The first gap of a non-separable two-dimensional optical lattice, without searching the zone

An atom in the infinite continuum has H = −(∂x² + ∂y²) + V, of period 2π in each coordinate, with

V = −0.4 C₁ − 0.5 C₂ − 0.6 C₃ − 0.4 C₄ − 0.8 C₅
C₁ = cos x
C₂ = cos y
C₃ = cos 2x
C₄ = cos x cos y
C₅ = cos x cos 2y

All quantities are dimensionless, and Eₙ(k) is the nth Bloch level. Bound Δ = min E₂(k) − max E₁(k).

Bounds are rounded outwards (lower ones down, upper ones up). Percentages and bounds on Δ come from the printed numbers.

First compare with separable potentials. For factors in [−1, 1], a product falls short of 1 by at most the sum of their shortfalls, and is at most the mean of their squares. Both bounds are exact at the origin:

−1 + cos x + cos y ≤ C₄ ≤ 1/2 + (1/4) cos 2x + (1/4) cos 2y
−1 + cos x + cos 2y ≤ C₅ ≤ 1/2 + (1/4) cos 2x + (1/4) cos 4y
V ≥ V₋ = −0.6 − 0.4 cos x − 0.9 cos 2x − 0.5 cos y − 0.1 cos 2y − 0.2 cos 4y
V ≤ V₊ = 1.2 − 1.6 cos x − 0.6 cos 2x − 0.9 cos y − 0.8 cos 2y

Their bands are sums of one-dimensional bands, whose edges are periodic or antiperiodic levels. Leaving out the constants:

axis | V₋: band 1 starts above | V₋: band 2 starts above | V₊: band 1 ends below
x | −0.229 | 0.385 | −0.974
y | −0.125 | 0.475 | −0.507

So E₁ ≤ 1.2 − 0.974 − 0.507 = −0.281 and, exciting along y, E₂ ≥ −0.6 − 0.229 + 0.475 = −0.354. These bounds overlap, so they don't decide whether there is a gap.

Next put walls at x, y = ±π. Every Bloch state is allowed by free (Neumann) walls, and every state within hard (Dirichlet) walls obeys any Bloch condition. So at all k, E₂ is at least the second free level N₂, and E₁ at most the first hard level D₁. The box's states separate by parity. Term by term, V ≥ v = −(0.4×1 + 0.5×1 + 0.6×1 + 0.4×1 + 0.8×1) = −2.7.

The factor cosⁿ(x/2) vanishes on the walls, and has ⟨−∂x²⟩ = n²/(8n − 4) and ⟨cos hx⟩ = n!²/[(n − h)!(n + h)!]. The product with n = 3 and 3 has kinetic energy 9/20 + 9/20, and ⟨C₁⟩ = 3/4, ⟨C₂⟩ = 3/4, ⟨C₃⟩ = 3/10, ⟨C₄⟩ = 9/16 and ⟨C₅⟩ = 9/40. So D₁ ≤ −0.360, which with the bound from V₋ gives Δ ≥ 0.006.

N₂ is the least of the second all-even free level and the other parities' lowest ones.

In large bases of sines and cosines, Ritz's method and a Schur complement, with V ≥ −2.7 on the omitted functions, give:

walls | first function | its energy | lowest level | second level
free | 1 | 0 | [−0.499, −0.498] | [0.569, 0.570]
free | sin(y/2) | 0.5 | [0.380, 0.381] | –
free | sin(x/2) | 0.45 | [0.35219, 0.35220] | –
free | sin(x/2) sin(y/2) | 0.85 | [0.730, 0.731] | –
hard | cos(x/2) cos(y/2) | −0.05 | [−0.43341, −0.43340] | –

So N₂ ≥ 0.35219, from the sin(x/2) level, D₁ ≤ −0.43340, and Δ ≥ 0.78559. Conversely, E₂ ≤ 0.35220 at k = (1/2, 0) and E₁ ≥ −0.43341 at (1/2, 1/2), so Δ ≤ 0.78561. Reflected in the walls, a box's states are Bloch states, and here the walls lose nothing within the precision. Smaller bases, with at least one function for each level, fall short of that upper bound on Δ as follows.

kinetic energy up to | free functions | N₂ ≥ | D₁ ≤ | Δ ≥ | relative shortfall | time
1 | 6 | −1.48 | −0.04 | −1.44 | 283% | 8 ms
2.5 | 13 | 0.23 | −0.33 | 0.56 | 29% | 19 ms
5 | 22 | 0.327 | −0.380 | 0.707 | 10% | 8 ms
10 | 39 | 0.3520 | −0.4306 | 0.7826 | 0.38% | 8 ms
20 | 71 | 0.35219 | −0.43334 | 0.78553 | 0.010% | 11 ms

Moving one pair of walls to 0 and 2π gives N₂ ≥ −0.464 and D₁ ≤ 0.495 for x; N₂ ≥ −0.464 and D₁ ≤ 0.532 for y. Each of these fails to separate the bands.